How small can Gd¹⁰⁺ be?

Gd¹⁰⁺ (xenon-like gadolinium) has 54 electrons and a fixed nucleus, with H = Σᵢ(−½∇ᵢ² − 64/rᵢ) + W (continuum, nonrelativistic, atomic units), where W sums 1/rᵢⱼ over 1431 pairs. What do bounds on energies prove about ⟨Σrᵢ⟩, ⟨Σrᵢ²⟩ and ⟨Σ1/rᵢ²⟩ in an exact ground state, of energy E?

Bounds are rounded outwards (lower ones down, upper ones up), as are the two percentages that pin ⟨Σ1/rᵢ²⟩. The gap and percentages come from the printed numbers.

The Hartree–Fock determinant [Kr] 4d¹⁰ 4f⁶ 5s² ⁷F gives E ≤ −10793. So for an observable A and any number t, a lower bound L on H + tA gives, in the ground state, t⟨A⟩ ≥ L − E ≥ L + 10793. Smearing the 54 electrons to Gaussians of width s lowers their repulsion, and their difference from a screening charge (charges q shaped like exp(−r²/a²)) has a positive Coulomb energy. Dropping that square gives Onsager's inequality W ≥ Σᵢu(rᵢ) − D, with u(r) = maxₛ[Σq erf(r/√(a² + s²))/r − 1/(√(2π)s)] and D = ΣΣqq′/√(π(a² + a′²)). That leaves independent electrons, whose lowest levels we add up. At t = 0, (q, a) = (1.8, 0.024), (6.5, 0.07), (17.6, 0.19), (27.5, 0.56) gives D ≤ 3866.96 (the unrounded sum of self-energies near 53.9, 241, 650, 539 and cross terms near 178, 187, 99.6, 638, 357, 924). At a few radii, with one term for each Gaussian and the smeared electron's self-energy last, adding the terms as rounded:

r | best s | u(r) | screened charge 64 − ru
0.01 | 0.016 | 68 + 101 + 104 + 55 − 25 = 303 | 61.0
0.03 | 0.021 | 49 + 95 + 103 + 55 − 19 = 283 | 55.5
0.1 | 0.042 | 17.9 + 59.6 + 93.7 + 54.7 − 9.5 = 216.4 | 42.4
0.3 | 0.098 | 6.0 + 21.7 + 55.9 + 49.9 − 4.1 = 129.4 | 25.2
1 | 0.33 | 1.80 + 6.50 + 17.60 + 26.69 − 1.21 = 51.38 | 12.6
3 | 1.3 | 0.60 + 2.16 + 5.86 + 9.14 − 0.31 = 17.45 | 11.7

Lower bounds on the filled levels of −½∇² − 64/r + u are 1s² −1758.09, 2s² −289.28, 2p⁶ −276.95, 3s² −70.03, 3p⁶ −64.30, 3d¹⁰ −53.35, 4s² −19.46, 4p⁶ −17.14, 4d¹⁰ −12.89, 5s² −7.56, 4f⁶ −7.48, so E ≥ −7146.46 − 3866.96 ≥ −11014. That gap, 221 or 2.0% of the upper bound's size, gets divided by t, so t can't be small, while a large t distorts the atom.

The virial theorem puts the kinetic energy at T ≤ 11014. Hardy's inequality gives ⟨Σ1/rᵢ²⟩ ≤ 8T ≤ 88112. Filling oscillator shells, 2 × 1.5 + 6 × 2.5 + 12 × 3.5 + 20 × 4.5 + 14 × 5.5 = 227, gives ⟨Σrᵢ²⟩ ≥ 227²/2T ≥ 2.3. Filling hydrogenic ones gives ⟨Σ1/rᵢ⟩ ≤ 2√((2/2 + 8/8 + 18/18 + 26/32)T) ≤ 410, so ⟨Σrᵢ⟩ ≥ 54²/410 ≥ 7.1. Adding tA to the one-electron potential, and refitting the screening, gives, around the best t:

A | t | L | ⟨A⟩
Σ1/rᵢ² | −0.02 | −11480 | ≤ 34350
Σ1/rᵢ² | −0.05 | −12394 | ≤ 32020
Σ1/rᵢ² | −0.1 | −15408 | ≤ 46150
Σ1/rᵢ² | 0.03 | −10446 | ≥ 11566
Σ1/rᵢ² | 0.07 | −9851 | ≥ 13457
Σ1/rᵢ² | 0.15 | −8980 | ≥ 12086
Σrᵢ | 50 | −10086 | ≥ 14.1
Σrᵢ | 100 | −9274 | ≥ 15.1
Σrᵢ | 200 | −7807 | ≥ 14.9
Σrᵢ² | 70 | −10414 | ≥ 5.4
Σrᵢ² | 150 | −9915 | ≥ 5.8
Σrᵢ² | 300 | −9163 | ≥ 5.4

With the term 150r², (q, a) = (1.6, 0.022), (4.9, 0.062), (12.2, 0.14), (35.4, 0.34) gives D ≤ 4905.17 and, per electron, the lower bounds 1s² −1723.50, 2s² −256.84, 2p⁶ −244.22, 3s² −37.16, 3p⁶ −31.62, 3d¹⁰ −21.15, 4s² 29.75, 4p⁶ 31.82, 4d¹⁰ 34.98, 4f⁸ 36.55, so H + tA ≥ −5008.92 − 4905.17 ≥ −9915. Hence ⟨Σrᵢ²⟩ ≥ (−9915 + 10793)/150 ≥ 5.8. Compared with t = 0, this filling has 2 more in 4f, with 2 fewer in 5s.

With the term 100r, (q, a) = (1.6, 0.022), (5.3, 0.062), (13.7, 0.15), (33.4, 0.36) gives D ≤ 4813.87 and, per electron, the lower bounds 1s² −1722.45, 2s² −250.82, 2p⁶ −239.15, 3s² −24.81, 3p⁶ −19.63, 3d¹⁰ −10.03, 4s² 40.21, 4p⁶ 42.37, 4d¹⁰ 45.97, 4f⁸ 49.36, so H + tA ≥ −4459.92 − 4813.87 ≥ −9274. Hence ⟨Σrᵢ⟩ ≥ (−9274 + 10793)/100 ≥ 15.1.

The term −0.05/r² lowers the effective l of s states to √(¼ − 0.1) − ½ = −0.11. Then (q, a) = (1.8, 0.02), (6.2, 0.065), (17.5, 0.18), (28, 0.55) gives D ≤ 3981.59 and, per electron, the lower bounds 1s² −2292.58, 2s² −339.74, 2p⁶ −287.18, 3s² −80.07, 3p⁶ −65.88, 3d¹⁰ −53.38, 4s² −21.75, 4p⁶ −17.35, 4d¹⁰ −12.76, 5s² −8.05, 4f⁶ −7.29, so H + tA ≥ −8411.98 − 3981.59 ≥ −12394. Hence ⟨Σ1/rᵢ²⟩ ≤ (−12394 + 10793)/(−0.05) ≤ 32020.

For comparison, per electron in the determinant's (not canonical) orbitals:

subshell | ⟨1/r²⟩ | ⟨r⟩ | ⟨r²⟩
1s | 8078 | 0.0237 | 0.000751
2s | 884 | 0.101 | 0.0119
2p | 295 | 0.0855 | 0.00886
3s | 190 | 0.260 | 0.0770
3p | 63.4 | 0.250 | 0.0720
3d | 36.2 | 0.222 | 0.0575
4s | 45.6 | 0.584 | 0.383
4p | 14.8 | 0.598 | 0.405
4d | 7.68 | 0.628 | 0.454
4f | 3.72 | 0.707 | 0.597
5s | 10.1 | 1.27 | 1.80
sum over all 54 | 21116 | 22.8 | 16.2

So ⟨Σ1/rᵢ²⟩, of which 1s supplies 77%, is pinned between 63% and 152% of the determinant's value. The bound on ⟨Σrᵢ⟩ reaches 66% (from T alone, 31%), and that on ⟨Σrᵢ²⟩, of which 4d supplies 28%, reaches 36% (from T alone, 14%). Neither gets an upper bound, since for t < 0 the energy is unbounded below.